Lehmann's bounds on three ¹Σ⁺ levels of Li₂⁴⁺ beside a charge −1 (line, R = 0.6 bohr)

Two electrons move in the continuum around fixed point charges: Li(1), Li(2) and X lie on a line in that order, with spacing R, where R = 0.6. In atomic units Ĥ = h₁ + h₂ + 1/r₁₂, with h = −∇²/2 − 3/r_Li(1) − 3/r_Li(2) + 1/r_X. Energies omit the Coulomb energy among the centres, −3/0.6 + 9/0.6 − 3/1.2 = 7.5. The point group is C∞v, of whose rotations about the z axis only multiples of 45° are used to sort the states. In the sector ¹Σ⁺ (totally symmetric), the levels are E₀ ≤ E₁ ≤ …, with each multiplet counted once. Enclose the lowest few together.

Energy bounds are rounded outwards (lower ones and ρ down, upper ones up), and certified gaps are rounded up. Heights above E₀ and their percentages come from the printed bounds.

The states of h below −1.12 are counted by the eigenvalues above 1 of its Birman–Schwinger kernel. Expanding that in 1518 Sturmians, with a bound on the rest, shows that eigenvalue number 15 is at most 0.91, so there are only 14: 6×σ + 3×π + δ. Gaussian orbitals |i⟩ approximate those, and 6×σ + 3×π + δ more, marked °, allow for correlation. Bounds on their residuals prove h ≥ Σ eᵢ|i⟩⟨i| − 1.12(1 − P), where P projects on all 28. These are the main ones used below, with their radius about the centre of |charge|, their mean inverse distance from each kind of centre (which shows where they sit) and their e:

orbital | √⟨r²⟩ | ⟨1/r_Li(1)⟩ | ⟨1/r_Li(2)⟩ | ⟨1/r_X⟩ | e
1σ | 0.524 | 2.86 | 2.52 | 1.09 | −9.280
2σ | 0.784 | 2.02 | 2.24 | 1.22 | −4.601
3σ | 1.58 | 1.00 | 0.82 | 0.67 | −2.621
4σ | 2.2 | 0.68 | 0.73 | 0.54 | −1.700
5σ | 2.3 | 0.54 | 0.56 | 0.64 | −1.351
6σ | 3.3 | 0.48 | 0.42 | 0.37 | −1.233
7σ° | 1.9 | 0.96 | 1.25 | 1.11 | −0.551

Without repulsion a configuration has its bare energy, the sum of its e. A state with an electron outside P is only known to lie above −9.280 − 1.12 = −10.400, a ceiling on every bound from these orbitals. Bazley's projection restores part of the repulsion: by Cauchy–Schwarz, 1/r₁₂ is at least the operator that is (Q r₁₂ Q)⁻¹ on a set Q of configurations and 0 elsewhere, so that replacement lowers every level.

Alone in Q, a configuration is lifted by 1/⟨r₁₂⟩, which is less than its true ⟨1/r₁₂⟩, while the others stay at their bare energies. The lowest few are:

sector | configuration | bare | ⟨r₁₂⟩ | bare + 1/⟨r₁₂⟩ | ⟨1/r₁₂⟩
¹Σ⁺ | (1σ)² | −9.280 − 9.280 = −18.560 | 0.6300 | −16.97 | 2.09
¹Σ⁺ | 1σ 2σ | −9.280 − 4.601 = −13.881 | 0.6921 | −12.44 | 2.01
¹Σ⁺ | 1σ 3σ | −9.280 − 2.621 = −11.901 | 1.499 | −11.23 | 0.919
¹Σ⁺ | 1σ 4σ | −9.280 − 1.700 = −10.980 | 2.050 | −10.49 | 0.666
¹Σ⁺ | 1σ 5σ | −9.280 − 1.351 = −10.631 | 2.226 | −10.18 | 0.548
¹Σ⁺ | 1σ 6σ | −9.280 − 1.233 = −10.513 | 3.083 | −10.19 | 0.450
¹Σ⁺ | 1σ 7σ° | −9.280 − 0.551 = −9.831 | 1.631 | −9.22 | 0.990

That projection supplies a ρ ≤ Eₙ. Take the lowest n Ritz functions ψ of K correlated Gaussians, with upper bounds λ and residuals r = (Ĥ − λ)ψ. If their matrix of (Ĥ − x)(Ĥ − ρ) has k negative eigenvalues, then at least k levels lie between x and ρ, so Eₙ₋ₖ > x. That is Lehmann's bound. Even with half its kinetic energy, h is certified to stay above −14.4. So with T the electrons' kinetic energy and any s > 0, Ĥ + c ≥ (T + s)/2 for c = 28.8 + s/2. Dividing the product by Ĥ + c gives a weighted bound, in which (ρ + c)μ takes the place of ‖r‖² when x is near λ, for a certified μ ≥ 2⟨r|(T + s)⁻¹|r⟩. For comparison, "one by one" estimates the gap from applying that to single functions from the top down, each taking as its ρ the better of the result for the level above and Bazley's bound on it.

¹Σ⁺ has 12·13/2 (σ⊗σ) + 6·7/2 (π⊗π) + 2·3/2 (δ⊗δ) = 102 configurations. With Q made from the lowest orbitals:

orbitals | size of Q | E₀ ≥ | E₁ ≥ | E₂ ≥ | E₃ ≥
1 | 1 | −16.973 | −13.881 | −11.901 | −10.980
2 | 3 | −16.935 | −12.436 | −11.901 | −10.980
4 | 4 | −16.925 | −12.436 | −11.901 | −10.980
5 | 7 | −16.892 | −12.433 | −11.197 | −10.980
8 | 13 | −16.885 | −12.395 | −11.194 | −10.631
14 | 28 | −16.874 | −12.390 | −11.171 | −10.458
21 | 58 | −16.818 | −12.312 | −11.128 | −10.416
28 | 102 | −16.667 | −12.171 | −11.079 | ceiling

Take n = 3, ρ = −10.4, s = 10 and c = 33.8. In brackets is each Ritz value's gap to its weighted lower bound, with both rounded outwards:

K | λ₀ | λ₁ | λ₂ | seconds
12 | −16.478 (4.366) | −11.868 (5.337) | −10.877 (4.640) | 0.6
24 | −16.548 (0.221) | −12.011 (1.964) | −11.011 (2.384) | 1.4
48 | −16.568 (0.048) | −12.053 (0.342) | −11.049 (0.478) | 3.1
96 | −16.5724 (0.0070) | −12.063 (0.046) | −11.056 (0.083) | 9.1
192 | −16.57307 (0.00091) | −12.0646 (0.0069) | −11.0574 (0.0100) | 30
384 | −16.573154 (0.000091) | −12.06485 (0.00067) | −11.0575 (0.0014) | 120

At K = 384, the certified gaps compare with the estimates from the matrix's diagonal alone:

level | ‖r‖²/(ρ − λ) | unweighted gap | μ(ρ + c)/(ρ − λ) | weighted gap | one by one
E₀ | 1.42/6.173154 ≈ 0.23 | 0.24 | 2.39×10⁻⁵·23.4/6.173154 ≈ 9.1×10⁻⁵ | 0.000091 | 0.00012
E₁ | 1.19/1.66485 ≈ 0.71 | 0.72 | 4.69×10⁻⁵·23.4/1.66485 ≈ 0.00066 | 0.00067 | 0.0011
E₂ | 1.07/0.6575 ≈ 1.6 | 1.7 | 3.70×10⁻⁵·23.4/0.6575 ≈ 0.0013 | 0.0014 | 0.0013

level | leading configurations (uncertified) | best enclosure | height above E₀
E₀ | (1σ)² 99% | [−16.573245, −16.573154] | —
E₁ | 1σ 2σ 94% | [−12.06552, −12.06485] | [4.507634, 4.508395] (±0.0084%)
E₂ | 1σ 3σ 93% | [−11.0589, −11.0575] | [5.514254, 5.515745] (±0.014%)